Four spin-½ fermions in a quartic double well, in one dimension

Four spin-½ fermions (ħ = m = 1) move in the continuum on the whole line, in the potential v(x) = 0.02x⁴ − 0.16x² + 0.05x. They have the Gaussian repulsion w(r) = exp(−4r²). E is the lowest singlet, and E′ the lowest triplet.

Bounds, including those on v, orbital energies and Onsager's cost, are rounded outwards (lower ones down, upper ones up); a tiny safety margin can shift even round values. Gaps come from the printed numbers.

Cutting the line at ±6 with Neumann conditions can only lower E, and v ≥ 19.859 outside. With one, two, three or four particles out there, their repulsion dropped and the rest bounded as below, the energy is at least 0.219 + 19.859 = 20.078, −0.049 + 2 × 19.859 = 39.669, −0.091 + 3 × 19.859 = 59.486 or 4 × 19.859 = 79.436. So a lower bound for |x| < 6 holds on the whole line, up to 20.078.

Inside the cuts, orbitals 1 to 5 have energies of at least −0.091, 0.147, 0.635, 1.199, 1.856. Dropping w gives E ≥ −2 × 0.091 + 2 × 0.147 = 0.112.

Onsager: w is positive definite, so the four particles with countercharges 0.6, 0.6, 0.5 and 0.6 at −2.25, −1.25, 0.75 and 2 have energy ≥ 0, self-terms included. In place of their repulsion, v gains 0.6w(|x + 2.25|) + 0.6w(|x + 1.25|) + 0.5w(|x − 0.75|) + 0.6w(|x − 2|), at a cost of ½(4 + 0.6² + 0.6² + 0.5² + 0.6²)w(0) + 0.36w(1) + 0.3w(1.25) + 0.3w(2) + 0.3w(3) + 0.36w(3.25) + 0.36w(4.25) ≤ 2.673. The new levels inside the cuts give E ≥ 2 × 0.257 + 2 × 0.513 − 2.673 = −1.133, worse than dropping w.

A preliminary trial state gives E ≤ 0.66. Bazley's inequality w ≥ P[P(w + c)⁻¹P]⁻¹P − c holds for any projection P and shift c > 0. If P keeps the orbital products with energy under the cutoff 0.66 + 6c, all others stay at or above 0.66, and a finite matrix gives the bound. Projected singly, the pairs in the orbitals (1,1,2,2), even or odd under exchange, would trade means for harmonic means:
pair | number | ⟨w⟩ | 1/⟨1/(w + 0.05)⟩ − 0.05
(1,1) even | 1 | 0.198 | 0.027
(1,2) odd | 3 | 0.0990 − 0.0946 ≈ 0.0044 | 0.0010
(1,2) even | 1 | 0.0990 + 0.0946 ≈ 0.1936 | 0.0259
(2,2) even | 1 | 0.192 | 0.025
First order is about 0.112 + 0.198 + 3 × 0.0044 + 0.1936 + 0.192 ≈ 0.709. The cutoff 0.96 keeps three singlets and gives 0.222. The best trial state's main configurations in the first eight orbitals have these uncertified weights.
orbitals | energy | in that matrix's lowest state | in the best trial state
(1,1,2,2) | −2 × 0.091 + 2 × 0.147 = 0.112 | 0.9999 | 0.9680
(1,1,3,3) | −2 × 0.091 + 2 × 0.635 = 1.088 | left out | 0.0073
(1,1,2,4) | −2 × 0.091 + 0.147 + 1.199 = 1.164 | left out | 0.0045
(2,2,3,3) | 2 × 0.147 + 2 × 0.635 = 1.564 | left out | 0.0042
(1,2,3,4) | −0.091 + 0.147 + 0.635 + 1.199 = 1.890 | left out | 0.0024
(1,2,2,5) | −0.091 + 2 × 0.147 + 1.856 = 2.059 | left out | 0.0022
(1,1,4,4) | −2 × 0.091 + 2 × 1.199 = 2.216 | left out | 0.0014
all others | – | 0.0001 | 0.0100

Rayleigh–Ritz with walls at ±6 gives upper bounds, and gaps are relative to w's effect, 0.533.
c | cutoff | Neumann states | lower | upper | gap | time
0.05 | 0.96 | 3 | 0.22 | 0.72 | 94% | 50 ms
0.2 | 1.86 | 10 | 0.38 | 0.69 | 58% | 60 ms
0.5 | 3.66 | 43 | 0.52 | 0.67 | 28% | 70 ms
1 | 6.66 | 174 | 0.600 | 0.650 | 9.4% | 0.16 s
2 | 12.66 | 868 | 0.634 | 0.645 | 2.1% | 0.78 s
At the fixed cutoff 6.66, c = 0.05 gives 0.409, c = 0.5 gives 0.569, c = 1 gives 0.600 and c = 1.1 gives only the omitted states' 6.66 − 6 × 1.1 = 0.06. Altogether 0.634 ≤ E ≤ 0.645.

The same method encloses the other states.
state | bound without w (inside the cuts) | main orbitals and weight | lower | upper | minus E
lowest triplet | 0.600 | (1,1,2,3), 98% | 0.9981 | 1.0071 | [0.3531, 0.3731]
lowest quintet | 1.890 | (1,2,3,4), over 99% | 1.9796 | 1.9817 | [1.3346, 1.3477]
The ratio of the quintet's excitation energy to the triplet's lies in [3.57, 3.82].

Other repulsions give:
w | E | E′ − E
0.1 exp(−4r²) | [0.17195, 0.17234] | [0.47311, 0.47381]
0.25 exp(−4r²) | [0.2563, 0.2585] | [0.4505, 0.4545]
0.5 exp(−4r²) | [0.3881, 0.3956] | [0.4132, 0.4269]
1.5 exp(−4r²) | [0.830, 0.868] | [0.281, 0.353]